Is the CCSD density matrix that of any state? Oxirene (C₂H₂O) with C1–H1 at 1.8 Å, (10e, 9o)

The model geometry is planar C2v, with these bond lengths in Å: C1–C2 1.27; each C–O 1.48; C1–H1, C2–H2 1.08. Angle: H1–C1–C2 162°. From there C1–H1 is set to 1.8 Å, the pieces moving rigidly. H is the Coulomb Hamiltonian of 10 electrons in the 9 natural orbitals of a ¹A′ CASSCF/cc-pVDZ solution, with 6 inner orbitals (6 a′) kept full. This finite model is defined by its integrals in double precision, and its lower bounds say nothing about the continuum.

Orbitals (Cs labels; main atomic weights):
1 (a″): O 2pπ
2 (a′): σ(C2–H2); H2 1s 41%, C2 2p 33%
3 (a′): σ(C2–O); O 2p 59%, C2 2p 30%
4 (a″): π(C1–C2); C2 2p 48%, C1 2p 48%
5 (a′): σ(C1–H1); H1 1s 44%, C1 2p 33%
6 (a′): σ*(C1–H1); H1 1s 55%, C1 2p 22%
7 (a″): π*(C1–C2); C1 2p 50%, C2 2p 50%
8 (a′): σ*(C2–O); C2 2p 43%, O 2p 31%
9 (a′): σ*(C2–H2); H2 1s 53%, C2 2p 26%

The determinant Φ with occupations |222220000⟩ lies at −151.4501 hartree. E is H's lowest singlet eigenvalue, in millihartree (mEh) from there, and −E will be called the correlation energy. Which positivity conditions do the CCSD moments break, and does that take the CCSD energy below E?

Energy bounds are rounded outwards (lower ones down, upper ones up), and the Hartree–Fock, MP2, CCSD and CCSD(T) energies towards E. The bounds' gaps, and the percentages that follow, come from the printed numbers.

⟨H⟩ is linear in the one- and two-electron density matrices (the moments), so its minimum under conditions that every state obeys is a lower bound, here certified in interval arithmetic. The minimizing moments are called the optimum. With annihilators a, occupations n = a†a and their total N, ⟨B†B⟩ ≥ 0 for any linear combination B of monomials aa (D), a†a† (Q) or a†a (G). For aaa (T1) or a†aa (T2), the three-electron terms cancel in ⟨B†B + BB†⟩ ≥ 0. The moments are spin-invariant, and obey the sum rules ⟨X(N − 10)⟩ = ⟨XS_z⟩ = 0 for X = 1 or a†a.

Full CI (2,688 ¹A′ functions) gives a state Ψ with the leading weights |222220000⟩ 0.850, |222202000⟩ 0.060, |222020200⟩ 0.039, |220220020⟩ 0.013, |222111100⟩ 0.011, |202220002⟩ 0.0055. Ψ proves E ≤ −139.057 and is numerically exact, so a lower bound's gap to that is its own slack. MP2, CCSD (iterated from the CISD amplitudes) and CCSD(T) are floating-point values for the same H, on the restricted Hartree–Fock solution that Φ relaxes to. Its HOMO–LUMO gap is 0.43 hartree. In mEh from Φ, it lies at −0.502, MP2 at −86.934, CCSD at −137.899 and CCSD(T) at −138.812.

The CCSD moments are symmetrized matrix elements between its left (Λ) and right states. They obey the sum rules and give its energy, but since the two states differ, squares need not be positive. Like the optima, they are uncertified. In this selection, n with no arrow counts both spins, and S is an orbital's spin.
rounded mean of | Ψ | CCSD | DQG+T1+T2 | DQG
n₁ | 1.999 | 1.999 | 1.999 | 1.994
n₂ | 1.980 | 1.980 | 1.980 | 1.974
n₃ | 1.958 | 1.960 | 1.957 | 1.949
n₄ | 1.892 | 1.894 | 1.890 | 1.859
n₅ | 1.855 | 1.856 | 1.855 | 1.848
n₆ | 0.145 | 0.144 | 0.147 | 0.170
n₇ | 0.109 | 0.107 | 0.111 | 0.130
n₈ | 0.043 | 0.041 | 0.044 | 0.051
n₉ | 0.018 | 0.018 | 0.018 | 0.024
a†₆↑a†₆↓a₅↓a₅↑ | −0.244 | −0.244 | −0.244 | −0.253
a†₇↑a†₇↓a₄↓a₄↑ | −0.203 | −0.201 | −0.204 | −0.210
a†₈↑a†₈↓a₃↓a₃↑ | −0.122 | −0.121 | −0.122 | −0.130
S₆·S₇ | −0.008 | −0.009 | −0.009 | −0.011
S₄·S₅ | −0.008 | −0.009 | −0.008 | −0.008

An eigenvalue is the least value of a condition's mean square over B with coefficients of norm 1. For the CCSD moments:
condition | eigenvalue | its operator B
D | −0.00062 | 0.70 a₇↓a₆↑ − 0.70 a₇↑a₆↓ + …
Q | −0.00067 | 0.70 a†₄↑a†₅↓ − 0.70 a†₄↓a†₅↑ + …
G | −0.00082 | 0.51 a†₄↑a₇↑ − 0.51 a†₄↓a₇↓ − 0.46 a†₅↑a₆↑ + 0.46 a†₅↓a₆↓ + …
T1 | −0.00039 | 0.68 a₇↑a₆↓a₁↑ − 0.66 a₇↓a₆↑a₁↑ + 0.19 a₈↑a₇↓a₁↑ − 0.19 a₈↓a₇↑a₁↑ + …
T2 | −0.0011 | 0.45 n₆↓a₅↑ + 0.44 n₆↑a₅↑ − 0.44 n₅↓a₅↑ − 0.35 a†₅↓a₆↓a₆↑ + 0.21 a†₇↓a₆↓a₄↑ + …

CCSD violates D, for example on orbitals 2 [σ(C2–H2)], 4 [π(C1–C2)] and 7 [π*(C1–C2)]. Take B₁ = a₂↓a₂↑, B₂ = a₄↓a₄↑ and B₃ = a₇↓a₇↑.
rounded mean of | Ψ | CCSD
B₁†B₁ = n₂↑n₂↓ | 0.987821 | 0.987994
B₂†B₂ = n₄↑n₄↓ | 0.936448 | 0.937179
B₃†B₃ = n₇↑n₇↓ | 0.044904 | 0.043507
B₁†B₂ = a†₂↑a†₂↓a₄↓a₄↑ | 0.003959 | 0.003869
B₁†B₃ = a†₂↑a†₂↓a₇↓a₇↑ | −0.015989 | −0.015521
B₂†B₃ = a†₄↑a†₄↓a₇↓a₇↑ | −0.202644 | −0.201455
For B = B₁ + 13B₂ + 60B₃, the last column gives ⟨B†B⟩ = 0.987994 + 169×0.937179 + 3600×0.043507 + 26×0.003869 − 120×0.015521 − 1560×0.201455 = −0.035281, against 2.961547 in Ψ.

CCSD violates Q, for example on orbitals 4 [π(C1–C2)] and 7 [π*(C1–C2)]. Take B₁ = a†₇↑a†₇↓ and B₂ = a†₄↑a†₄↓.
rounded mean of | Ψ | CCSD
B₁†B₁ = (1−n₇↑)(1−n₇↓) = 1 − n₇↑ − n₇↓ + n₇↑n₇↓ | 0.93580 | 0.93669
B₂†B₂ = (1−n₄↑)(1−n₄↓) = 1 − n₄↑ − n₄↓ + n₄↑n₄↓ | 0.04430 | 0.04308
B₁†B₂ = a₇↓a₇↑a†₄↑a†₄↓ = a†₄↑a†₄↓a₇↓a₇↑ | −0.20264 | −0.20146
In the last column the cross term's size exceeds the Cauchy–Schwarz limit √(0.93669×0.04308) = 0.20088. For B = 2B₁ + 9B₂, ⟨B†B⟩ = 4×0.93669 + 81×0.04308 − 36×0.20146 = −0.01632, against 0.03646 in Ψ.

CCSD violates G, for example on orbitals 4 [π(C1–C2)], 5 [σ(C1–H1)], 6 [σ*(C1–H1)] and 7 [π*(C1–C2)]. Take B₁ = a†₆↑a₄↓, B₂ = a†₄↑a₆↓ and B₃ = a†₅↑a₇↓.
rounded mean of | Ψ | CCSD
B₁†B₁ = n₄↓(1−n₆↑) = n₄↓ − n₄↓n₆↑ | 0.87977 | 0.87767
B₂†B₂ = (1−n₄↑)n₆↓ = n₆↓ − n₄↑n₆↓ | 0.00644 | 0.00271
B₃†B₃ = (1−n₅↑)n₇↓ = n₇↓ − n₅↑n₇↓ | 0.00609 | 0.00248
B₁†B₂ = a†₄↓a₆↑a†₄↑a₆↓ = −a†₄↑a†₄↓a₆↓a₆↑ | 0.00895 | 0.00817
B₁†B₃ = a†₄↓a₆↑a†₅↑a₇↓ = a†₄↓a†₅↑a₇↓a₆↑ | 0.04646 | 0.04632
B₂†B₃ = a†₆↓a₄↑a†₅↑a₇↓ = −a†₅↑a†₆↓a₇↓a₄↑ | 0.00110 | 0.00103
For B = B₁ + 4B₂ − 18B₃, the last column gives ⟨B†B⟩ = 0.87767 + 16×0.00271 + 324×0.00248 + 8×0.00817 − 36×0.04632 − 144×0.00103 = −0.02593, against 1.19661 in Ψ.

CCSD violates T1, for example on orbitals 1 [O 2pπ], 4 [π(C1–C2)], 5 [σ(C1–H1)], 6 [σ*(C1–H1)] and 7 [π*(C1–C2)]. Take B₁ = a₄↓a₄↑a₁↑, B₂ = a₅↓a₅↑a₁↑, B₃ = a₆↓a₆↑a₁↑ and B₄ = a₇↓a₇↑a₁↑ (braces are anticommutators).
rounded mean of | Ψ | CCSD
{B₁†, B₁} = n₁↑n₄↑n₄↓ + (1−n₁↑)(1−n₄↑)(1−n₄↓) = 1 − n₁↑ − n₄↑ − n₄↓ + n₁↑n₄↑ + n₁↑n₄↓ + n₄↑n₄↓ | 0.936098 | 0.936862
{B₂†, B₂} = n₁↑n₅↑n₅↓ + (1−n₁↑)(1−n₅↑)(1−n₅↓) | 0.920573 | 0.920544
{B₃†, B₃} = n₁↑n₆↑n₆↓ + (1−n₁↑)(1−n₆↑)(1−n₆↓) | 0.065899 | 0.064984
{B₄†, B₄} = n₁↑n₇↑n₇↓ + (1−n₁↑)(1−n₇↑)(1−n₇↓) | 0.045104 | 0.043756
{B₁†, B₂} = [n₁↑ + (1−n₁↑)]a†₄↑a†₄↓a₅↓a₅↑ = a†₄↑a†₄↓a₅↓a₅↑ | 0.004509 | 0.004456
{B₁†, B₃} = [n₁↑ + (1−n₁↑)]a†₄↑a†₄↓a₆↓a₆↑ = a†₄↑a†₄↓a₆↓a₆↑ | −0.008953 | −0.008174
{B₁†, B₄} = [n₁↑ + (1−n₁↑)]a†₄↑a†₄↓a₇↓a₇↑ = a†₄↑a†₄↓a₇↓a₇↑ | −0.202644 | −0.201455
{B₂†, B₃} = [n₁↑ + (1−n₁↑)]a†₅↑a†₅↓a₆↓a₆↑ = a†₅↑a†₅↓a₆↓a₆↑ | −0.244395 | −0.243788
{B₂†, B₄} = [n₁↑ + (1−n₁↑)]a†₅↑a†₅↓a₇↓a₇↑ = a†₅↑a†₅↓a₇↓a₇↑ | −0.011283 | −0.010435
{B₃†, B₄} = [n₁↑ + (1−n₁↑)]a†₆↑a†₆↓a₇↓a₇↑ = a†₆↑a†₆↓a₇↓a₇↑ | 0.004740 | 0.004684
For B = 5B₁ − 6B₂ − 23B₃ + 24B₄, the last column gives ⟨B†B + BB†⟩ = 25×0.936862 + 36×0.920544 + 529×0.064984 + 576×0.043756 − 60×0.004456 + 230×0.008174 − 240×0.201455 − 276×0.243788 + 288×0.010435 − 1104×0.004684 = −0.046758, against 1.101167 in Ψ.

CCSD violates T2, for example on orbitals 1 [O 2pπ], 4 [π(C1–C2)], 5 [σ(C1–H1)], 6 [σ*(C1–H1)] and 7 [π*(C1–C2)]. Take B₁ = a†₁↓a₇↓a₆↑, B₂ = a†₁↓a₇↑a₆↓, B₃ = a†₁↓a₅↑a₄↓ and B₄ = a†₁↓a₅↓a₄↑.
rounded mean of | Ψ | CCSD
{B₁†, B₁} = (1−n₁↓)n₆↑n₇↓ + n₁↓(1−n₆↑)(1−n₇↓) = n₁↓ − n₁↓n₆↑ − n₁↓n₇↓ + n₆↑n₇↓ | 0.88219 | 0.88060
{B₂†, B₂} = (1−n₁↓)n₆↓n₇↑ + n₁↓(1−n₆↓)(1−n₇↑) | 0.88219 | 0.88057
{B₃†, B₃} = (1−n₁↓)n₄↓n₅↑ + n₁↓(1−n₄↓)(1−n₅↑) | 0.00949 | 0.00634
{B₄†, B₄} = (1−n₁↓)n₄↑n₅↓ + n₁↓(1−n₄↑)(1−n₅↓) | 0.00943 | 0.00630
{B₁†, B₂} = [(1−n₁↓) + n₁↓]a†₆↑a†₇↓a₇↑a₆↓ = a†₆↑a†₇↓a₇↑a₆↓ | −0.00564 | −0.00608
{B₁†, B₃} = [(1−n₁↓) + n₁↓]a†₆↑a†₇↓a₅↑a₄↓ = a†₆↑a†₇↓a₅↑a₄↓ | 0.04646 | 0.04632
{B₁†, B₄} = [(1−n₁↓) + n₁↓]a†₆↑a†₇↓a₅↓a₄↑ = a†₆↑a†₇↓a₅↓a₄↑ | −0.05671 | −0.05889
{B₂†, B₃} = [(1−n₁↓) + n₁↓]a†₆↓a†₇↑a₅↑a₄↓ = a†₆↓a†₇↑a₅↑a₄↓ | −0.05671 | −0.05889
{B₂†, B₄} = [(1−n₁↓) + n₁↓]a†₆↓a†₇↑a₅↓a₄↑ = a†₆↓a†₇↑a₅↓a₄↑ | 0.04646 | 0.04632
{B₃†, B₄} = [(1−n₁↓) + n₁↓]a†₄↓a†₅↑a₅↓a₄↑ = a†₄↓a†₅↑a₅↓a₄↑ | −0.00531 | −0.00583
For B = B₁ − B₂ − 8B₃ + 8B₄, the last column gives ⟨B†B + BB†⟩ = 0.88060 + 0.88057 + 64×0.00634 + 64×0.00630 + 2×0.00608 − 16×0.04632 − 16×0.05889 − 16×0.05889 − 16×0.04632 + 128×0.00583 = −0.03819, against 0.36478 in Ψ.

The lower bounds L are:
conditions | L | gap over −E | seconds
DQ | −1040.313 | 648% | 0.4
DQG | −157.795 | 13% | 0.7
DQG+T1 | −144.892 | 4.2% | 1.5
DQG+T1+T2 | −139.798 | 0.53% | 20
Each comes with an identity ⟨H⟩ − L = a sum of squares, which holds for any moments that obey the sum rules. Split by condition, the certificates found give, in mEh:
certificate | moments | D | Q | G | T1 | T2 | rounding | ⟨H⟩ − L
DQ | Ψ | 178.658 | 722.597 | – | – | – | 0.001 | 901.256
DQ | CCSD | 179.371 | 723.044 | – | – | – | −0.001 | 902.414
DQG | Ψ | 1.515 | 2.652 | 14.569 | – | – | 0.002 | 18.738
DQG | CCSD | 1.403 | 2.757 | 15.736 | – | – | 0.000 | 19.896
DQG+T1 | Ψ | 0.024 | 0.398 | 2.239 | 3.172 | – | 0.002 | 5.835
DQG+T1 | CCSD | 0.026 | 0.211 | 3.425 | 3.332 | – | −0.001 | 6.993
DQG+T1+T2 | Ψ | 0.015 | 0.038 | 0.230 | 0.020 | 0.437 | 0.001 | 0.741
DQG+T1+T2 | CCSD | 0.013 | −0.004 | 0.623 | 0.041 | 1.227 | −0.001 | 1.899

CCSD is at least 1.158 mEh above E (about 0.83% of −E), although no state has its moments. CCSD(T) is at least 0.245 mEh above E (about 0.18% of −E). MP2 is at least 52.123 mEh above E (about 37% of −E).